Temple and Schur bounds for Fe₄ as a sulfide-bridged cubane

Sites 1, 3, 4 are Fe²⁺ (s = 2); site 2 is Fe³⁺ (s = 5/2). H = Σ J Sᵢ·Sⱼ over 6 bonds (model values, cm⁻¹):
J = 150 on 1–2, 2–3
J = 130 on 2–4
J = 50 on 1–4, 3–4
J = 40 on 1–3
Bound E(S), the lowest energy of total spin S, and find the ground state's spin.

Bounds are rounded outwards (lower ones down, upper ones up), and the squared elements w and the terms of Schur's sum are rounded up. Errors and differences come from the printed numbers.

With S(…) summing spins, H is H₀ = 40 S₁·S₃ + 50 S(1,3)·S₄ + 150 S(1,3,4)·S₂ plus V = −20 S₂·S₄. If S(1,3) and S(1,3,4) have spins a and b, H₀ has Kambe's levels ε = −5 a(a+1) − 50 b(b+1) + 75 S(S+1) − 1046.25. Also −20 S₂·S₄ ≥ −20×(5/2)×2 = −100.

By Weyl, a sector's nth level is at least its nth ε − 100; ρ is this bound for n = 2. Its first Kambe state has ⟨H⟩ = η ≥ E, where each bond of V adds J × projection factors × the dot product of the groups it joins. V's squared elements w to other states follow from 6j symbols, and only nonzero ones are listed. Temple gives E ≥ η − Σw/(ρ − η) if η < ρ. The Schur complement gives E ≥ L if L < ρ and Σ w/(ε − 100 − L) ≤ η − L.

S = 7/2, 18 multiplets: (a, b) = (4, 6) at ε = −2065, (4, 5) at −1465, (3, 5) at −1425, (4, 4) at −965, …
  η = −2065 − 20×(1/3)×(−35/2) = −5845/3, between −1948.3334 and −1948.3333, and ρ = −1565.
  To (4, 5) at −1465: w = 20²×455/198 < 919.2
  Temple: E ≥ −1948.3334 − 919.2/383.3333 ≥ −1950.74.
  Schur: L = −1950.72 works, as 919.2/385.72 ≤ 2.3831 ≤ 2.3866.

S = 5/2, 18 multiplets: (a, b) = (4, 5) at ε = −1990, (3, 5) at −1950, (4, 4) at −1490, (3, 4) at −1450, …
  η = −1990 − 20×(4/15)×(−15) = −1910, and ρ = −2050.
  To (4, 4) at −1490: w = 20²×7/2 = 1400
  Temple fails, as η ≥ ρ.
  Schur: L = −2050.01 works, as 1400/460.01 ≤ 3.044 ≤ 140.01. Only L < ρ stops L from rising, although V doesn't couple the first state to the second.

S = 3/2, 15 multiplets: (a, b) = (4, 4) at ε = −1865, (3, 4) at −1825, (2, 4) at −1795, (4, 3) at −1465, …
  η = −1865 − 20×(3/20)×(−25/2) = −1827.5, and ρ = −1925.
  To (4, 3) at −1465: w = 20²×1485/448 < 1326
  Temple fails, as η ≥ ρ.
  Schur: L = −1925.01 works, as 1326/360.01 ≤ 3.684 ≤ 97.51. Only L < ρ stops L from rising, although V doesn't couple the first state to the second.

Diagonalization certifies −1950.02481 ≤ E(7/2) ≤ −1950.02480. Errors from that upper end, relative to η − E ≈ −1948.3333 + 1950.0248 = 1.6915, with Schur and Ritz keeping the lowest Kambe states exactly:
  Weyl: ≥ −2165 (12709%)
  Temple: ≥ −1950.74 (42%)
  1 state: ≥ −1950.72 (41%), ≤ −1948.3333 (100%)
  2 to 3 states: ≥ −1950.0260 (0.071%), ≤ −1950.0157 (0.54%)
  5 states: ≥ −1950.02481 (<0.01%), ≤ −1950.02476 (<0.01%)
With the true second level, about −1408.38, in place of ρ, Temple's formula would give −1948.3333 − 919.2/539.9533 ≈ −1950.036, an error of 0.66%.

For other spins Weyl gives E(1/2) ≥ −1790 from (4, 3), E(9/2) ≥ −1490 from (4, 6), E(11/2) ≥ −665 from (4, 6), and no less for the rest. That leaves S = 5/2 and 7/2 open. With every sector diagonalized, E(7/2) ≤ −1950.0248 and any other spin has E ≥ −1913.117, so 7/2 is lowest, by at least 36.9078 cm⁻¹.